Searching for the best lower bound from a fixed number of operators: one N–H σ bond and two lone pairs of cis-diazene with its N3–H4 bond stretched to 1.70 Å

cis-diazene (H₂N₂, SMILES [H]/N=N\[H], with its heavy atoms numbered from the left), with its N3–H4 bond stretched from 1.04 to 1.70 Å. We keep 6 electrons in 4 localized RHF/6-31G* orbitals, and freeze the other 10. Filled in the mean field: 1 = σ(N3–H4), 2 = sp(N3), 3 = sp(N2). Empty: 4 = σ*(N3–H4).

Let a_p and b_p remove an up and a down electron from orbital p, and E_pq = a_p†a_q + b_p†b_q. Then H = Σ h_pq E_pq + ½ Σ (pq|rs) (E_pq E_rs − δ_qr E_ps) is defined by these rounded integrals, with h_pq = h_qp and (pq|rs) = (qp|rs) = (rs|pq). Any others are set to zero. That can drop small repulsion integrals, apart from their mean field, which we add to h. With that and the rounding, this H is only a model of the active space. Energies are in millihartree.
h11 = −2373, h22 = −2994, h33 = −2515, h44 = −2176, h12 = −134, h13 = 200, h14 = −464, h23 = −10, h24 = −26, h34 = 7
(11|11) = 514, (11|22) = 451, (11|33) = 266, (11|44) = 505, (22|22) = 790, (22|33) = 307, (22|44) = 489, (33|33) = 737, (33|44) = 314, (44|44) = 531
(12|12) = 41, (13|13) = 12, (14|14) = 175, (23|23) = 2, (24|24) = 52, (34|34) = 44
(11|12) = 38, (11|13) = −7, (11|14) = 17, (11|23) = −6, (11|24) = 37, (11|34) = −54, (22|12) = −6, (22|13) = −38, (22|14) = 178, (22|23) = −2, (22|24) = −11, (22|34) = −32, (33|12) = −11, (33|13) = −17, (33|14) = 68, (33|23) = −3, (33|24) = −16, (33|34) = 117, (44|12) = 24, (44|13) = −10, (44|14) = 35, (44|23) = −5, (44|24) = 27, (44|34) = −45
(12|14) = 4, (12|23) = −6, (12|24) = 45, (12|34) = −8, (13|14) = −42, (13|24) = 2, (14|24) = −2, (14|34) = 10, (23|24) = −7, (24|34) = −11

E₀ is the lowest energy of this finite-basis H for 6 electrons with total spin 0. ⟨H⟩ is linear in the moments γ_pq = ⟨E_pq⟩ and Γ(pq|rs) = ⟨E_pq E_rs⟩ − δ_qr γ_ps, the spin-free one- and two-electron reduced density matrices (RDMs). As H is real, we can take the state to be real, with γ_pq = γ_qp and Γ(pq|rs) = Γ(rs|pq) = Γ(qp|sr). Minimizing ⟨H⟩ over all values of the moments that meet a chosen set of necessary conditions is a semidefinite program, and gives a lower bound (the variational 2-RDM method, or bootstrap).

Our operators are the excitations E_pq, the triplet excitations M_pq = √6 b_p†a_q, the singlet pairs S_pq = b_q a_p + b_p a_q, the triplet pairs T_pq = √6 a_q a_p, the hole pairs S† and T†, and c_p = √2 a_p and c†. The square roots only clear fractions. Averaging a state over all directions of its spin leaves γ and Γ unchanged, so we always do so, for trial states too. Then γ and Γ determine the averages of our operators' products. Normal ordering gives
⟨S_pq†S_rs⟩ = Γ(pr|qs) + Γ(ps|qr)
⟨T_pq†T_rs⟩ = Γ(pr|qs) − Γ(ps|qr)
For holes, add 2δ_pq w_rs + 2δ_rs w_pq − δ_ps w_rq − δ_rq w_ps to each Γ(pq|rs), where w = δ − γ.

The N-representability conditions that we impose are:
- Sum rules, two for the number of electrons and one for the total spin: Σ γ_pp = 6, Σ_r Γ(pq|rr) = 5γ_pq and Σ_r Γ(pr|rq) = −γ_pq.
- Box bounds: 0 ≤ γ_pp ≤ 2, 0 ≤ Γ(pp|qq) ≤ 4, and any other γ is within ±1 and Γ within ±2.
- ⟨A†A⟩ ≥ 0 for each single operator A above.
- The square O†O has ⟨O†O⟩ ≥ 0 for every real combination O of the operators in a chosen basis, so that their moment matrix ⟨A†B⟩ is positive semidefinite. It has a block for each type of operator, and the constant 1 counts as type E. Complete blocks give the P (S, T), Q (S†, T†) and G (E, M) conditions. With only two holes, Q alone would already be exact.

This H is small enough to diagonalize, so we do that first. To make a trial state, we take the main kets of the exact lowest state, and optimize and round their amplitudes. This trial state, which we don't normalize, gives an upper bound. In its kets, pq creates the singlet pair a_p†b_q† + a_q†b_p†, and pp creates a_p†b_p†.
ψ = 500|11 22 33⟩ − 132|22 33 44⟩ − 23|12 33 44⟩ + 21|13 22 44⟩ − 19|11 33 44⟩ − 14|11 22 44⟩ − 9|11 23 44⟩ + 7|11 24 33⟩ + 4|14 22 33⟩
Its energy is U ≈ −9787.893, and its correlation energy, counted from its first ket, is 51. The orbitals hold 1.86, 1.99, 1.99 and 0.15 electrons, each rounded separately. By the gap we mean U minus the lower bound, and by a gain or loss a rise or fall of the lower bound. We also solve with complete blocks beforehand, and use that bound and E₀ to judge our progress and decide when to stop.

We start with these operators in the basis:
Complete blocks: E, M, S, T
The bound is then −9794.15.

We may add 9 operators, and want the smallest gap. We first choose them greedily. At each step we look for single operators or small groups that would rule out the current minimizer, and shortlist them, mainly by cheap estimates that use ψ. We try each candidate by solving again, and keep the one that raises the bound most per operator. Those that we show or work through are picked afterwards: the winner, and a sample that favours large gains and violations. Choices are made before rounding, and ties or very near ties are broken arbitrarily. Gains, losses and computed bounds follow from the rounded gaps, so a very small gain or loss shows as zero. Moments, matrix entries, weights and other diagnostics are each rounded from unrounded values, so they can disagree in the last digits, or show as zero when small. Numbers are computed in floating point unless they are called proved. Proved bounds are rounded outwards, and the windows between them come from the printed numbers, as do percentages. By the minimizer we mean the optimal moments, taken near their analytic centre if they aren't unique.

The dual solution is a certificate: it writes ⟨H⟩ as the bound plus nonnegative terms, such as weighted squares. A term's slack is its value in ψ, so the slacks add up to the gap and show where the bound, or ψ, falls short. In a tight certificate, an operator's square can therefore have a large weight only if the operator nearly annihilates ψ. A certificate's split into squares isn't unique, so squares that we quote in different places can come from different splits. If a square averages to −v at the minimizer, forcing it up to zero should raise the bound by about kv²/2, where k is its stiffness. A new operator often gains more than that, since it allows other squares too. One extra solve gives the stiffness of every square: 1/k = gᵀ(∇²Φ)⁻¹g, where g is the gradient of that average with respect to the independent moments, and Φ = −μ Σ log det is the interior-point solver's barrier, summed over the blocks and scalar inequalities, at the central path's point with μ = gap/200.

Step 1. The gap is 6.26. We try 22 candidates, and show 11.
(a) The minimizer has Γ(22|33) = 3.94 (3.97 in ψ) and Γ(13|22) = −0.069 (−0.047 in ψ; coefficient −76 in ⟨H⟩, counting every term with this moment). For A = T23†, B = T12† and C = T13†,
⟨A†A⟩ = 6 − 3γ22 − 3γ33 + Γ(22|33) − Γ(23|32) = 0
⟨A†B⟩ = 3γ13 + Γ(12|23) − Γ(13|22) = 0.013, ⟨B†B⟩ = 6 − 3γ11 − 3γ22 + Γ(11|22) − Γ(12|21) = 0
⟨A†C⟩ = −3γ12 + Γ(12|33) − Γ(13|32) = 0.013, ⟨B†C⟩ = −3γ23 + Γ(11|23) − Γ(12|31) = −0.003, ⟨C†C⟩ = 6 − 3γ11 − 3γ33 + Γ(11|33) − Γ(13|31) = 0
So O = A − 0.8B − 0.8C has ⟨O†O⟩ = −0.045, against 0 in ψ.
Adding T12†, T13† and T23† would give the enlarged matrix the lowest eigenvalue −0.020, whose eigenvector's square has stiffness 3800, which suggests a gain of 0.76. They gain 1.01.
(b) The minimizer has Γ(22|22) = 1.962 (1.988 in ψ) and Γ(24|24) = −0.15 (−0.07 in ψ; coefficient 52 in ⟨H⟩). For A = S22† and B = S44†,
⟨A†A⟩ = 4 − 4γ22 + 2Γ(22|22) = 0
⟨A†B⟩ = 2Γ(24|24) = −0.30, ⟨B†B⟩ = 4 − 4γ44 + 2Γ(44|44) = 3.64
So O = A + 0.1B has ⟨O†O⟩ = −0.024, against 0.014 in ψ.
Adding S22† and S44† would give eigenvalue −0.025 and stiffness 5200, so we expect 1.6. They gain 1.94.
(c) The minimizer has Γ(12|12) = −0.016 (0.019 in ψ; coefficient 41 in ⟨H⟩) and Γ(24|24) = −0.15 (−0.07 in ψ; coefficient 52 in ⟨H⟩). For A = S11†, B = S22† and C = S44†,
⟨A†A⟩ = 4 − 4γ11 + 2Γ(11|11) = 0.24
⟨A†B⟩ = 2Γ(12|12) = −0.03, ⟨B†B⟩ = 4 − 4γ22 + 2Γ(22|22) = 0
⟨A†C⟩ = 2Γ(14|14) = −1.00, ⟨B†C⟩ = 2Γ(24|24) = −0.30, ⟨C†C⟩ = 4 − 4γ44 + 2Γ(44|44) = 3.64
So O = A + B + 0.3C has ⟨O†O⟩ = −0.27, against less than 0.001 in ψ.
Adding S11†, S22† and S44† would give eigenvalue −0.14 and stiffness 440, so we expect 4.3. They gain 4.34.
Gains from other candidates: S11† and S22† → 0.23; S11†, S33† and S44† → 3.15; S11† and S44† → 2.02; S14† and S24† → 0.21; S33† and S44† → 1.45; T13† and T23† → 0.43; T14†, T24† and T34† → 1.01; T14† and T34† → 0.31.
We keep S11†, S22† and S44†. To see why S11† and S44† go together, note that S11†|22 33 44⟩ = S44†|11 22 33⟩. These kets have amplitudes −132 and 500 in ψ, so they cancel in S11† + 0.26 S44†. Its square averages to 0.0001 in ψ, against 0.26 for S11† alone. The new certificate has S44† in the square of S11† + 0.28 S22† + 0.28 S44†, with weight 119, and its cross terms with S44† supply 134 of the coefficient 175 of Γ(14|14) in ⟨H⟩.

Step 2. The gap is 1.918. We try 22 candidates, and show 10.
Terms with most slack, taking at most one from each block: the square of M34 − 0.68 M24 − 0.5 M33 + 0.43 M21 + … with weight 67 has 0.55; the square of E34 − 0.95 E22 − 0.81 E11 + 3.53 + … with weight 127 has 0.46; the square of S33† with weight 96 has 0.28.
(a) The minimizer has Γ(11|33) = 3.697 (3.720 in ψ) and Γ(13|31) = −1.840 (−1.855 in ψ; coefficient 12 in ⟨H⟩). For A = T13† and B = T23†,
⟨A†A⟩ = 6 − 3γ11 − 3γ33 + Γ(11|33) − Γ(13|31) = 0
⟨A†B⟩ = −3γ12 + Γ(12|33) − Γ(13|32) = 0.0055, ⟨B†B⟩ = 6 − 3γ22 − 3γ33 + Γ(22|33) − Γ(23|32) = 0
So O = A − B has ⟨O†O⟩ = −0.011, against 0 in ψ.
Adding T13† and T23† would give eigenvalue −0.0055 and stiffness 14000, so we expect 0.21. They gain 0.211.
(b) The minimizer has Γ(34|34) = −0.089 (−0.05 in ψ; coefficient 44 in ⟨H⟩), Γ(13|13) = 0.004 (0.014 in ψ; coefficient 12 in ⟨H⟩), Γ(33|33) = 1.981 (1.991 in ψ), γ11 = 1.855, γ33 = 1.990, γ44 = 0.16, Γ(11|11) = 1.846, Γ(14|14) = −0.498 and Γ(44|44) = 0.16. For O = S33† + 0.9 S11† + 0.3 S44†,
⟨O†O⟩ = [4 − 4γ33 + 2Γ(33|33)] + 0.81[4 − 4γ11 + 2Γ(11|11)] + 0.09[4 − 4γ44 + 2Γ(44|44)] + 3.6Γ(13|13) + 1.2Γ(34|34) + 1.08Γ(14|14) = 0.002 + 0.220 + 0.331 + 0.014 − 0.107 − 0.538 = −0.078, against 0.0044 in ψ.
Adding S33† would give eigenvalue −0.044 and stiffness 360, so we expect 0.35. It gains 0.891.
(c) The minimizer has Γ(12|42) = −0.016 (0.001 in ψ; coefficient 90 in ⟨H⟩), γ22 = 1.990, γ44 = 0.164, Γ(11|44) = 0.039, Γ(14|41) = −0.019 and Γ(22|22) = 1.983. For O = S14† + 0.9 S22†,
⟨O†O⟩ = [2 − γ11 − γ44 + Γ(11|44) + Γ(14|41)] + 0.81[4 − 4γ22 + 2Γ(22|22)] + 3.6Γ(12|42) = 0.001 + 0.005 − 0.058 = −0.052, against 0.0066 in ψ.
Adding S14† would give eigenvalue −0.033 and stiffness 1800, so we expect 1.0. It gains 0.885.
Gains from other candidates: S13† → 0.154; S34† → 0.430; T13†, T14† and T23† → 0.276; T14† and T23† → 0.019; T14†, T23† and T24† → 0.276; T14† and T24† → 0.211; T24† and T34† → 0.026.
We keep S33†, which puts a singlet pair into sp(N2). Note that S33†|11 22 44⟩ = S44†|11 22 33⟩. These kets have amplitudes −14 and 500 in ψ, so they cancel in S33† + 0.028 S44†. Its square averages to 0 in ψ, against 0.0029 for S33† alone. The new certificate has S33† in the square of S33† + 0.26 S22† + 0.04 S44† + …, with weight 132, and its cross terms with S33† supply 23 of the coefficient 44 of Γ(34|34) in ⟨H⟩.

Step 3. The gap is 1.027. We try 22 candidates, and show 12.
Slack in each block or other part of the certificate, leaving out any that rounds to zero: E 0.36, M 0.65, S† 0.02.
Terms with most slack: the square of M24 − 0.68 M21 + 0.39 M33 − 0.31 M34 + … with weight 85 has 0.35; the square of E34 − 0.83 E11 − 0.79 E22 + 3.23 + … with weight 85 has 0.26.
(a) The minimizer has Γ(11|33) = 3.700 (3.720 in ψ) and Γ(13|31) = −1.844 (−1.855 in ψ; coefficient 12 in ⟨H⟩). For A = T13† and B = T23†,
⟨A†A⟩ = 6 − 3γ11 − 3γ33 + Γ(11|33) − Γ(13|31) = 0
⟨A†B⟩ = −3γ12 + Γ(12|33) − Γ(13|32) = 0.0047, ⟨B†B⟩ = 6 − 3γ22 − 3γ33 + Γ(22|33) − Γ(23|32) = 0
So O = A − B has ⟨O†O⟩ = −0.0094, against 0 in ψ.
Adding T13† and T23† would give eigenvalue −0.0047 and stiffness 28000, so we expect 0.31. They gain 0.290.
(b) The minimizer has Γ(11|11) = 1.847 (1.856 in ψ) and Γ(14|14) = −0.499 (−0.489 in ψ; coefficient 175 in ⟨H⟩). For A = S11†, B = S23† and C = S44†,
⟨A†A⟩ = 4 − 4γ11 + 2Γ(11|11) = 0.2712
⟨A†B⟩ = 2Γ(12|13) = −0.0161, ⟨B†B⟩ = 2 − γ22 − γ33 + Γ(22|33) + Γ(23|32) = 0.0039
⟨A†C⟩ = 2Γ(14|14) = −0.999, ⟨B†C⟩ = 2Γ(24|34) = 0.075, ⟨C†C⟩ = 4 − 4γ44 + 2Γ(44|44) = 3.677
So O = A − 0.8B + 0.3C has ⟨O†O⟩ = −0.0050, against 0.0017 in ψ.
Adding S23† would give eigenvalue −0.0031 and stiffness 2000, so we expect 0.010. It gains 0.033.
(c) The minimizer has Γ(12|42) = −0.013 (0.001 in ψ; coefficient 90 in ⟨H⟩), γ11 = 1.856, γ22 = 1.991, γ44 = 0.161, Γ(11|44) = 0.033, Γ(14|41) = −0.016 and Γ(22|22) = 1.984. For O = S14† + 0.9 S22†,
⟨O†O⟩ = [2 − γ11 − γ44 + Γ(11|44) + Γ(14|41)] + 0.81[4 − 4γ22 + 2Γ(22|22)] + 3.6Γ(12|42) = 0.000 + 0.003 − 0.047 = −0.044, against 0.0066 in ψ.
Adding S14† would give eigenvalue −0.036 and stiffness 1400, so we expect 0.91. It gains 0.865.
Gains from other candidates: S12† → 0.171; S13† → 0.032; S24† → 0.735; S34† → 0.743; T12† and T14† → 0.085; T13†, T14† and T23† → 0.313; T14† and T23† → 0.029; T14†, T23† and T24† → 0.313; T14† and T24† → 0.290.
We keep S14†, which puts a singlet pair into σ(N3–H4) and σ*(N3–H4). Since S14† puts an electron into the nearly full σ(N3–H4), it nearly annihilates ψ, and its square averages to only 0.0002 there. The new certificate has S14† in the square of S14† + 0.22 S22† + 0.21 S33† + 0.09 S11† + …, with weight 81, and its cross terms with S14† supply 73 of the coefficient 90 of Γ(12|42) in ⟨H⟩.

With 5 operators added, the bound is −9788.055 and the gap is 0.162. We stop here, because the gap is already small enough. From now on we allow only 5 operators, instead of 9.

Later choices can make earlier ones redundant, so we next try swaps. We take out each of the added operators in turn, try up to 20 likely others in its place, and list the best of them. For up to seven rounds we make the best swap, unless it gains very little. After the first round, a table may show only the best swap and a random sample of the others.

Swap 1. The gap is 0.162.
Slack by part: E 0.073, M 0.087, S† 0.002.
take out | gap without it | put in | gap then
S11† | 1.658 | S23† | 0.896
S14† | 1.027 | S34† | 0.284
S22† | 2.542 | S12† | 1.315
S33† | 1.033 | S13† | 0.605
S44† | 5.24 | S24† | 4.46
These swaps would gain very little, if anything, so we stop.

A greedy search favours the blocks that it has already opened. So for each block that lacks more than 4 operators at the start, we also try filling it first, and using the others only once it stops gaining. In both stages we undo any last steps that gain little per operator. These are the operators picked, with the gap after each:
Block S† first: we end with the same operators as the greedy search.
Block T† first: T12†, T13† and T23† → 5.25; T24† → 5.16.
We also try a beam search, with a tighter shortlist. It extends each basis by only its most promising candidates, and keeps the best four such bases of each size, counting those with equal gaps as one. It ends with the same operators as the greedy search.

We can also work downwards, by completing blocks and then repeatedly dropping the new operators that the certificate needs least, until few enough are left:
blocks completed | new operators | gap with them all | left after pruning | gap
S† | 10 | 0.062 | S11†, S22†, S24†, S33†, S44† | 0.292
all | 24 | 0.062 | S11†, S22†, S24†, S33†, S44† | 0.292
We also try completing block T†, but even that doesn't beat the greedy choice, so we don't prune it.

The greedy choice is still the best that we kept, with a gap of 0.162.

Completing every block, which gives all of P, Q and G, would leave a gap of 0.062. Adding the T1 and T2 conditions as well, ⟨O†O + OO†⟩ ≥ 0 for every cubic O, would leave 0.062.

The sum-of-squares certificate for the conditions that we chose, rounded to rational numbers and verified in exact arithmetic, proves E₀ ≥ −9788.056. These are some of its main squares:
weight | operator | slack
135 | S11† + 0.27 S44† + 0.15 S22† + 0.05 S14† | 0.001
112 | E34 + 0.46 E31 − 0.29 E11 + 1 + … | 0.037
108 | M34 − 0.45 M33 + 0.13 M11 + 0.08 M13 + … | 0.039
101 | M11 + 0.54 M33 + 0.34 M22 − 0.1 M12 + … | 0.012
80 | E21 + 0.58 E11 + 0.43 E44 − 1.65 + … | 0.026
12 | M31 + 0.97 M14 − 0.34 M23 − 0.25 M41 + … | 0.014
Since S22† puts an electron into the nearly full sp(N3), it nearly annihilates ψ, and its square averages to only 0.0053 there.

With the trial state, we have proved −9788.056 ≤ E₀ ≤ −9787.893, a window of 0.163, or 0.32% of ψ's correlation energy. Our earlier diagonalization gave E₀ ≈ −9787.955, so the lower bound is off by 0.101 and the upper by 0.062.